Weighted clusters for the spin-1/2 Heisenberg model on the pendant-spin pyrochlore lattice, J = (1, 0.2)

Spins 1/2 sit on the infinite pyrochlore lattice with one extra site hanging from every site. Its 3D cell has eight sites (A1 to A4, B1 to B4), and A2(0,−1,0) is A2 shifted by (0,−1,0) cells. Each cell's 16 bonds form two symmetry classes:
class 1, J₁ = 1: A1–A2, A1–A2(0,−1,0), A1–A3, A1–A3(−1,0,0), A1–A4, A1–A4(0,0,1), A2–A3, A2–A3(−1,1,0), A2–A4, A2–A4(0,1,1), A3–A4, A3–A4(1,0,1) (making a connected net)
class 2, J₂ = 0.2: A1–B3, A2–B2, A3–B4, A4–B1 (to the pendant sites, making dimers)
H = Σ J Sᵢ·Sⱼ counts each bond once, with ħ = 1. Bound the ground-state energy per site, e.

Bounds are rounded outwards (lower ones down, upper ones up). Unless stated otherwise, gaps and percentages come from the printed numbers.

Let c₁, c₂ be the means of ⟨S·S⟩ over each class. Then e = 1.5 c₁ + 0.1 c₂. Adding angular momenta shows 6c₁ + c₂ ≥ −9/4 on a seven-arm star (A1, A2, A3, A4, B3, A2(0,−1,0), A3(−1,0,0), A4(0,0,1)) and 3c₁ ≥ −3/4 on a triangle (A1, A2, A4). Multiplying by 0.1 and 0.3 and summing gives e ≥ −0.4500.

Any state bounds e from above. These repeat a unit along the given cell vectors, perhaps with commuting or disjoint gates on top, so that interval arithmetic can evaluate them on the infinite lattice.
optimized unit | repeated by | e ≤
eight unentangled spins | (1,0,0) (0,1,0) (0,0,1) | −0.15 + 10⁻⁶
eight spins with 16 commuting gates exp(−iθSᶻSᶻ), one a bond, in local axes | (1,0,0) (0,1,0) (0,0,1) | −0.2397
one 16-site cluster | (1,0,0) (0,1,2) (0,1,0) | −0.2203
one 16-site cluster joined by two 4-site gates | (1,0,0) (1,−1,1) (0,1,1) | −0.2523

For Anderson's cluster bound, spread one cell's total couplings, 12 for c₁ and 0.8 for c₂, over the matching terms in a cluster, to make an operator W. Averaged over its symmetry copies, ⟨W⟩ = 8e in the ground state, so e ≥ λ/8 for its lowest eigenvalue λ. The weights can be tuned, and other terms added with weights that cancel over equivalent places, since neither changes that average. These are six of 42 clusters tried with tuned weights, each the best trade-off of bound and simplicity in its size range, except III, picked as a weaker contrast:
I, a class-1 tetrahedron with one of its 16 neighbours: A1, A2, A3, A4, B2
II, A1 with its seven neighbours: A1, B3, A2, A3, A4, A2(0,−1,0), A3(−1,0,0), A4(0,0,1)
III, a class-1 tetrahedron with four of its 16 neighbours: A1, A2, A3, A4, B1, B2, B3, B4
IV, a class-1 triangle with four of its 13 neighbours and four further sites: A1, A2, A4, A3, B4, A3(−1,0,0), A3(−1,1,0), A3(−1,0,−1), A1(1,0,0), A2(1,−1,0), A4(1,0,1)
V, a class-1 bond with its ten neighbours: A1, A2, A3, A4, B2, B3, A1(0,1,0), A2(0,−1,0), A3(−1,0,0), A4(0,0,1), A3(−1,1,0), A4(0,1,1)
VI, a class-1 bond with its ten neighbours and four further sites: A1, A2, A3, A4, A3(−1,0,0), A4(0,0,1), A2(0,−1,0), A3(−1,1,0), A4(0,1,1), A1(0,1,0), B2, B3, A3(0,−1,0), A4(0,−1,0), A1(0,−1,0), B2(0,−1,0)

The table has certified lower bounds on e, with the number of free weights in brackets. The gap is from a row's best bound to the best trial state's energy, relative to that energy's magnitude, 0.2523.
cluster | sites | bonds by class | equal weights | tuned weights | added pair terms | added four-site terms | gap | seconds
I | 5 | 6+1 | −0.3840 | −0.3808 (1) | none free | none free | 51% | <0.1
II | 8 | 12+1 | −0.3342 | −0.2992 (1) | none free | none free | 19% | 0.2
III | 8 | 6+4 | −0.3808 | none free | none free | none free | 51% | <0.1
IV | 11 | 15+1 | −0.4398 | −0.2992 (4) | −0.2992 (7) | −0.2992 (35) | 19% | 1
V | 12 | 18+2 | −0.3403 | −0.2982 (6) | −0.2969 (12) | −0.2934 (100) | 16% | 13
VI | 16 | 24+3 | −0.3340 | −0.2950 (8) | −0.2930 (23) | not run | 16% | 34
On VI, tuned weights close 48% of the gap from −0.3340 and added pair terms 2.4%.

Number the sites of VI from 1 to 16. Each row's terms share its weight evenly.
for | terms | equal weight | mean in a ground state of that W | tuned weight
c₁ | 1–2, 1–7 | 1 | −0.302 | 2.162
c₁ | 1–3, 1–4, 1–5, 1–6 | 2 | 0.000 | 2.742
c₁ | 2–3, 2–4, 5–7, 6–7 | 2 | 0.000 | 2.584
c₁ | 2–8, 2–9, 7–13, 7–14 | 2 | −0.188 | 1.936
c₁ | 2–10, 7–15 | 1 | −0.205 | 0.968
c₁ | 3–4, 5–6 | 1 | −0.750 | 0.642
c₁ | 8–9, 13–14 | 1 | −0.265 | 0.322
c₁ | 8–10, 9–10, 13–15, 14–15 | 2 | −0.242 | 0.644
c₂ | 1–12 | 4/15 | −0.531 | 0.268
c₂ | 2–11, 7–16 | 8/15 | −0.276 | 0.532
Equal weights let c₁ be −0.750 on 3–4 but 0.000 on the equivalent 2–3. Tuning gives these two terms the weights 0.32 and 0.65, and both means become −0.179 in a mixture of the tuned W's lowest states. For total Sᶻ = 3, 4, 5, 6, 7, W's lowest levels are −2.3596, −2.3596, −2.3596, −1.7056, 0.0103, and no other sector goes below the least of them. With these rounded weights, interval Cholesky factorization proves W ≥ −2.3596, so e ≥ −0.2950.

That optimum still tells apart operators that the lattice makes equivalent. Added terms equalize the sets (a) and (b) in turn, each the best of up to four tried, using nine of the 15 further free weights.
set | added terms | mean just before its turn | weight
(a) | S·S on 1–11, 1–16 | 0.053 | −0.364
(a) | S·S on 2–12, 7–12 | 0.051 | 0.107
(a) | S·S on 3–11, 4–11, 5–16, 6–16 | 0.106 | −0.353
(a) | S·S on 3–12, 4–12, 5–12, 6–12 | 0.117 | 0.209
(a) | S·S on 8–11, 9–11, 13–16, 14–16 | 0.102 | 0.269
(a) | S·S on 10–11, 15–16 | 0.102 | 0.132
(b) | S·S on 1–8, 1–9, 1–13, 1–14 | 0.027 | −0.162
(b) | S·S on 2–5, 2–6, 3–7, 4–7 | 0.060 | 0.111
(b) | S·S on 3–6, 4–5 | 0.042 | 0
(b) | S·S on 3–9, 4–8, 5–14, 6–13 | 0.053 | −0.038
(b) | S·S on 3–10, 4–10, 5–15, 6–15 | 0.056 | 0.089
The ten earlier weights are now 2.265, 3.334, 2.516, 1.619, 0.862, 0.724, 0.222, 0.458, 0.367, 0.433. With this rounding, W ≥ −2.3448, so e ≥ −0.2931, a gain of 0.0019. With unrounded weights, the two steps bring 78% and 22% of the gain. The table's −0.2930 comes from a separate certificate, with all 23 free weights tuned to seven decimals.

The best lower bound is the table's entry for VI with added pair terms, whose certificate isn't printed. So −0.2930 ≤ e ≤ −0.2523, which is 0.1023 to 0.1430 below the unentangled state's −0.15.
uncertified mean | optimum of cluster VI | best trial state | difference × coefficient in e
c₁ | −0.1779 | −0.1511 | 0.0402
c₂ | −0.2616 | −0.2571 | 0.0005
The last column adds up to 0.0407, which is cluster VI's gap.

Retuning cluster V, without added terms, at other values of J₂ gives these bounds, beside its uncertified means:
J₂ | e ≥ | c₁ | c₂
−0.4 | −0.3222 | −0.18 | 0.23
−0.2 | −0.2995 | −0.19 | 0.22
0.4 | −0.3322 | −0.17 | −0.41
0.6 | −0.3781 | −0.15 | −0.50
1 | −0.4905 | −0.12 | −0.61
Used as a trial state at another J₂, the original ground state has energy e + (0.5 c₂)(J₂ − 0.2), which can't be below that row's bound. Since e ≤ −0.2523, J₂ = 1 gives c₂ ≥ (−0.4905 + 0.2523)/0.4 ≥ −0.596 and J₂ = −0.4 gives c₂ ≤ (−0.3222 + 0.2523)/(−0.3) ≤ 0.233.